The total spin of the ground state of a Heisenberg magnet on a star with six arms

Site i has spin sᵢ and spin vector Sᵢ (ħ = 1). How large can the total spin of a ground state be, and how much does a larger spin cost?
  H = S₁·S₂ + S₁·S₃ + S₁·S₄ + S₁·S₅ + S₁·S₆ + S₁·S₇, with spin 5/2 on site 1; 1/2 on sites 2, 3, 4, 5, 6 and 7

First take the state with
  S₂ + S₃ + S₄ + S₅ + S₆ + S₇ (spin 3) and S₁ coupled to spin 1/2 up, with scalar product −10 and ⟨S₁ᶻ⟩ = −5/6, ⟨S₂ᶻ⟩ = ⟨S₃ᶻ⟩ = ⟨S₄ᶻ⟩ = ⟨S₅ᶻ⟩ = ⟨S₆ᶻ⟩ = ⟨S₇ᶻ⟩ = 2/9
In a group of sites at its largest spin p, Sᵢ acts as sᵢ/p times the group's spin, and an inner bond gives sᵢsⱼ. The moments follow from a rule: if spins p and q are coupled to total spin S with Sᶻ = S, the first has the mean z component [S(S+1) + p(p+1) − q(q+1)]/(2S + 2). This gives ⟨H⟩ = −5/3 − 5/3 − 5/3 − 5/3 − 5/3 − 5/3 = −10.

Two groups of sites whose spins add up to p and q have, at total spin S, a scalar product of at least [S(S+1) − p(p+1) − q(q+1)]/2. When a block's field μ equals one of its allowed values of S, S(S+1)/2 − μS is least there. A multiplet of spin 3/2 or more has a member with Σᵢ Sᵢᶻ ≥ 3/2. On it, write H as the sum of the left sides in
  S₁·(S₂ + S₃ + S₄ + S₅ + S₆ + S₇) − (3/2)(S₁ + S₂ + S₃ + S₄ + S₅ + S₆ + S₇)ᶻ ≥ (15/4 − 35/4 − 12)/2 − 9/4 = −43/4
  (3/2)Σᵢ Sᵢᶻ ≥ 9/4
The shared terms add up: −1·(3/2) + 3/2 = 0 for S₁ᶻ, S₂ᶻ, S₃ᶻ, S₄ᶻ, S₅ᶻ, S₆ᶻ, S₇ᶻ. So its energy is at least −17/2 = −8.5.

Every ground state therefore has spin 1/2, and reaching spin 3/2 costs at least −17/2 + 10 = 3/2 = 1.5. Numerically (uncertified) the two energies are −10.000 and −8.500, so that is all of the true cost.